Finite-size gap criteria for a qutrit chain with a matrix-product ground state

On an infinite chain with the states |0⟩, |1⟩, |2⟩, Ω has amplitudes ⋯A(s₁)A(s₂)⋯, where
A(0) = [[0,0,0], [2,0,0], [0,2,0]]
A(1) = [[2,0,0], [0,1,0], [0,0,2]]
A(2) = [[0,3,0], [0,0,1], [0,0,0]]
In H = Σhᵢ, each h projects 3 adjacent sites on the kernel of their density matrix in Ω. Bound the bulk gap Δ.

All bounds are rounded outwards (lower ones down, upper ones up). The percentage width comes from the printed bounds.

The entries of A(s₁)A(s₂)A(s₃) give the 3-site states that occur in Ω:
(1,1): 8|111⟩ + 12|120⟩ + 12|201⟩ + 6|210⟩
(1,2): 12|112⟩ + 6|121⟩ + 18|202⟩ + 3|211⟩ + 6|220⟩
(1,3): 6|122⟩ + 3|212⟩ + 6|221⟩
(2,1): 8|011⟩ + 12|020⟩ + 4|101⟩ + 2|110⟩ + 4|200⟩
(2,2): 12|012⟩ + 6|021⟩ + 6|102⟩ + |111⟩ + 2|120⟩ + 2|201⟩ + 4|210⟩
(2,3): 6|022⟩ + |112⟩ + 2|121⟩ + 2|202⟩ + 4|211⟩
(3,1): 8|001⟩ + 4|010⟩ + 8|100⟩
(3,2): 12|002⟩ + 2|011⟩ + 4|020⟩ + 4|101⟩ + 8|110⟩
(3,3): 2|012⟩ + 4|021⟩ + 4|102⟩ + 8|111⟩
They span 9 of 27 dimensions. Products of length 2 span all 3×3 matrices and 3 sites have exactly 9 zero-energy states. So on any longer stretch those differ only by their end indices, and Ω is the infinite chain's only one. The range of h is the orthogonal complement, spanned by these vectors:
|000⟩
|222⟩
|001⟩ − |100⟩; |001⟩ − 2|010⟩
|002⟩ + |101⟩ − 2|110⟩; 2|011⟩ − |020⟩ − |200⟩; |020⟩ − |101⟩ − 2|200⟩; |002⟩ + |020⟩ − 4|101⟩ + |200⟩
|021⟩ − |102⟩; |120⟩ − |201⟩; 2|012⟩ − |102⟩ + 2|120⟩ + |201⟩ − 6|210⟩; 22|012⟩ − 24|021⟩ − 23|102⟩ + 18|111⟩ − 8|120⟩ − 8|201⟩ + 8|210⟩
|022⟩ + |121⟩ − 2|211⟩; 2|112⟩ − |202⟩ − |220⟩; |121⟩ − |202⟩ + 2|220⟩; |022⟩ − 4|121⟩ + |202⟩ + |220⟩
|122⟩ − |221⟩; |122⟩ − 2|212⟩

H² is H plus anticommutators, and only those of overlapping terms can be negative. Projectors obey {h₁,h₂} ≥ −c(h₁ + h₂), where c² is the largest eigenvalue x < 1 of h₁h₂. Its distinct blocks with such an x above 0:
On the 4 states connected to |0001⟩ h₁ and h₂ have ranks 3 and 3; (81x − 16)(x − 1)² = 0; x = 16/81
On the 10 states connected to |0002⟩ h₁ and h₂ have ranks 7 and 7; x = 0.0359
On the 16 states connected to |0012⟩ h₁ and h₂ have ranks 10 and 10; x = 16/81
On the 19 states connected to |0022⟩ h₁ and h₂ have ranks 12 and 12; x = 0.605
So c ≤ 0.778, and likewise 0.897 at distance 2: H² ≥ (1 − 2Σc)H has coefficient −2.35 and fails.

Finite-size criteria. Let εₘ be the least nonzero level of m consecutive terms. Here ε₅ ≥ 0.3132, so for weights wⱼ the translates of (Σwⱼhⱼ)² sum to at least ε₅(Σwⱼ)²H/5, by Cauchy–Schwarz. That sum counts the products of terms n apart with weight qₙ = Σwⱼwⱼ₊ₙ. Compared with q₂H², it lacks only products of commuting terms, which are ≥ 0, and h² = h and {h,h′} ≤ h² + h′² bound its excess.
Knabe's flat weights: w = (1, 1, 1, 1, 1), q = (5, 4, 3, 2, 1), so 3H² + 4H ≥ (5²/5)·0.3132H, which is empty unless ε₅ > 4/5.
Gosset and Mozgunov's j(m + 1 − j): w = (5, 8, 9, 8, 5), q = (259, 224, 154, 80, 25), so 154H² + 245H ≥ (35²/5)·0.3132H, which is empty unless ε₅ > 1.

The transfer map E(X) = ΣA(s)XA(s)ᵀ is [[4,9,0], [4,1,1], [0,4,4]] on X₁₁,X₂₂,X₃₃, [[2,3], [4,2]] on X₁₂,X₂₃ (likewise transposed) and 4 on X₁₃ (likewise transposed). From (x + 4)(x − 4)³(x − 9)(x² − 4x − 8)² = 0 its top eigenvalue is λ = 9, with left eigenvector L = diag(4, 5, 1) and right R = diag(9, 5, 4). The next in modulus is 5.46, so the correlation length is 2.00.

One site has density matrix [[40,0,0], [0,37,0], [0,0,40]]/117. A single mode Σₓe^(ikx)(Oₓ − ⟨O⟩)Ω is orthogonal to Ω, so Δ is at most its energy f/S, where f and S are the Fourier sums over all x of ⟨O₀†HOₓ⟩ and of the connected Cₓ = ⟨O₀†Oₓ⟩. Cₓ and S come from unrounded values. Leaving out each O that repeats a bound:
O | ⟨O⟩ | C₀, C₁, C₂ | f | k | S | Δ ≤
|0⟩⟨0| | 40/117 | 0.225, −0.0895, 0.0246 | 0.380 − 0.237 cos k − 0.0203 cos 2k | π | 0.509 | 1.18
|0⟩⟨1| | 0 | 37/117, 80/1053, 0.0354 | 0.50622 − 0.038656 cos k − 0.063507 cos 2k | 0 | 0.65590 | 0.617
|0⟩⟨2| | 0 | 40/117, 20/351, 80/3159 | 0.666 − 0.0206 cos k − 0.0622 cos 2k | 0 | 64/117 | 1.07
|1⟩⟨0| | 0 | 40/117, 80/1053, 0.0354 | 0.680 + 0.0435 cos k − 0.0413 cos 2k | 0 | 0.682 | 1.01
|1⟩⟨1| | 37/117 | 0.216, 40/1521, −0.0117 | 0.497 + 0.0834 cos k − 0.0912 cos 2k | 0 | 0.253 | 1.94
Optimizing a plane wave of one tensor B that replaces the A's on 1, 2, 3, 4 sites (18, 54, 162, 486 parameters, 2 s) gives Δ ≤ 0.343, 0.342, 0.337, 0.337 at k = 0.

The lower bounds from each length follow, but no length makes a finite-size criterion positive. A semidefinite program also finds a γ for which H² − γH splits into positive m-term pieces and positive distant products, so Δ ≥ γ.
m | largest matrix | εₘ ≥ | unknowns in the program | γ | seconds
3 | 51 | 0.2663 | 458 | 0.0406 | 0.2
4 | 141 | 0.2812 | 4210 | 0.303 | 17
5 | 393 | 0.3132 | – | not run | 0.4

So 0.303 ≤ Δ ≤ 0.337, a width of 10% of the upper bound.

Multiplying A(1) by t and rebuilding h gives these brackets, from γ on 3 terms and B on 3 sites:
t | correlation length | Δ
1/3 | 11.4 | 0.0124 to 0.0154
1/2 | 5.05 | 0.0616 to 0.0756
1 | 2.00 | 0.0406 to 0.337
2 | 6.37 | 0 to 0.0210
3 | 26.1 | 0 to 0.000806